The transverse-field Ising model on a polyhedron of 10 triangles and 4 quadrilaterals, at Γ = 0.5

With Pauli matrices on 11 sites, H = C − Γ Σ Xᵢ and C = Σ J ZᵢZⱼ over 23 bonds:
J = 2 on 1–10, 3–6
J = 1 on 1–2, 1–4, 2–3, 3–4, 5–6, 5–10, 6–11, 7–8, 8–9, 10–11
J = −1 on 2–4, 2–11, 4–5, 5–7, 5–8, 5–9, 6–7, 7–11, 8–11, 9–10, 9–11
Bound the lowest energy E₀.

Bounds are rounded outwards (lower ones down, upper ones up), and the values g(b) are rounded down before they are summed. Errors come from the printed bounds.

C is least, −13, in 18 configurations, such as {2,4,6,7,9,10} down, which frustrates 2–11, 4–5, 5–7, 5–9, 7–11, 9–11. So −13 − 11×0.5 = −18.5 ≤ E₀ ≤ −13. Give each site half of its bonds' energy, of size at most ½Σ|J|. Xᵢ anticommutes with that, so E₀ ≥ −7×√(0.5² + 2²) − 2×√(0.5² + 2.5²) − 2×√(0.5² + 3²) ≥ −25.613. That ignores frustration. Sharing out only 0.15C, and bounding the rest by C's minimum, E₀ ≥ −0.85×13 − 7×√(0.5² + 0.3²) − 2×√(0.5² + 0.375²) − 2×√(0.5² + 0.45²) ≥ −17.728.

No off-diagonal element is positive, so E₀ ≥ min Hψ/ψ over configurations, for any ψ > 0 (Barta). Take ψ = r^(C/2) with r = 0.66. If flipping site i raises C by 2bᵢ, then Hψ/ψ = Σ g(bᵢ) with g(b) = −b/2 − 0.5×0.66ᵇ, which is at least −3.042 at b = 6, −2.563 at 5, −2.095 at 4, −1.644 at 3, −1.218 at 2, −0.83 at 1, −0.5 at 0, −0.258 at −1, −0.148 at −2, −0.24 at −3, −0.636 at −4, −1.493 at −5, −3.05 at −6. The worst configuration at each value of C:
C | configurations | down spins of the worst | Hψ/ψ
−13 | 18 | {2,4,6,7,9,10} | 2g(5) + 3g(4) + 2g(2) + 4g(0) ≥ −15.847
−11 | 24 | {1,3,6} | 5g(4) + g(2) + g(1) + 3g(0) + g(−1) ≥ −14.281
−9 | 96 | {2,4,6,7,8,10} | g(5) + 2g(4) + g(3) + 3g(2) + 2g(0) + 2g(−2) ≥ −13.347
−7 | 152 | {1,3,5,6,8} | 2g(4) + g(3) + 4g(2) + 2g(0) + g(−2) + g(−3) ≥ −12.094
−5 | 172 | {2,4,6…10} | 2g(5) + 2g(4) + 2g(2) + 4g(−2) + g(−4) ≥ −12.98
−3 | 256 | {2,4,6,7,9} | g(5) + 2g(4) + 2g(2) + 2g(0) + 3g(−2) + g(−5) ≥ −12.126
−1 | 336 | {1,7} | g(4) + 4g(2) + g(1) + 2g(0) + g(−2) + g(−4) + g(−5) ≥ −11.074
1 | 304 | {2,4,6,8,9} | g(4) + g(3) + 3g(2) + g(0) + 3g(−2) + g(−4) + g(−5) ≥ −10.466
3 | 216 | {1,3,7,8,9} | 4g(4) + 2g(−1) + 5g(−4) ≥ −12.076
5 | 216 | {2,4,6,7,8,9} | g(5) + g(4) + 2g(2) + g(0) + g(−2) + 4g(−4) + g(−5) ≥ −11.779
7 | 128 | {2,4,7,9} | g(4) + 2g(2) + 2g(0) + 2g(−2) + 2g(−4) + 2g(−5) ≥ −10.085
9 | 56 | {2,6,7,8,9} | g(5) + g(2) + g(0) + 4g(−2) + 3g(−4) + g(−5) ≥ −8.274
11 | 36 | {1,2,3,7,8,9} | 3g(2) + 2g(−1) + 5g(−4) + g(−6) ≥ −10.4
13 | 16 | {2,3,4,6,7,8,9} | g(1) + 3g(0) + g(−2) + 5g(−4) + g(−5) ≥ −7.151
15 | 16 | {2,4,7,8,9} | 2g(2) + 2g(0) + 3g(−4) + 2g(−5) + 2g(−6) ≥ −14.43
19 | 6 | {2,7,8,9} | g(0) + 3g(−2) + 4g(−4) + 2g(−5) + g(−6) ≥ −9.524
So Barta's bound is E₀ ≥ −15.847.

The eigenvector certifies −14.70610 ≤ E₀ ≤ −14.70609. It has mean X ≈ 0.39, and weight ≈ 0.91 on the 18 minima of C. Optimized Barta and Rayleigh bounds, with sizes counted after symmetry, and errors from that upper end relative to the 1.70609 that it gains below −13:
  log ψ ∝ C (1 parameter): −15.821 (65%) and −14.282 (25%)
  a weight per bond (9 parameters): −15.267 (33%) and −14.500 (12%)
  + ZᵢZⱼ at distance 2 (21 parameters): −14.863 (9.2%) and −14.671 (2.1%)
  + all ZᵢZⱼ (24 parameters): −14.851 (8.5%) and −14.678 (1.6%)
  + any function of each bᵢ (38 parameters, 0.1 s): −14.736 (1.8%) and −14.6961 (0.59%)
Minimizing ⟨H⟩ subject only to ⟨O†O⟩ ≥ 0 needs no enumeration. It gives −16.612 (112%; 78 moments) with O spanned by 1 and single Paulis, −15.318 (36%; 193 moments) with bond ZZ too and −14.7158 (0.57%; 1356 moments, 1 s) with all bond strings.

The two simple lower bounds at other fields, each retuned, with wC shared out among the sites and the rest bounded by C's minimum:
Γ | w | anticommutation ≥ | r | Barta ≥ | E₀ ≤
0.25 | 0.05 | −15.38 | 0.58 | −14.29 | −13.74
1 | 0.25 | −22.44 | 0.74 | −19.44 | −17.31
3 | 0.8 | −41.30 | 0.868 | −37.59 | −35.28
10 | 1 | −112.89 | 0.9531 | −111.66 | −110.70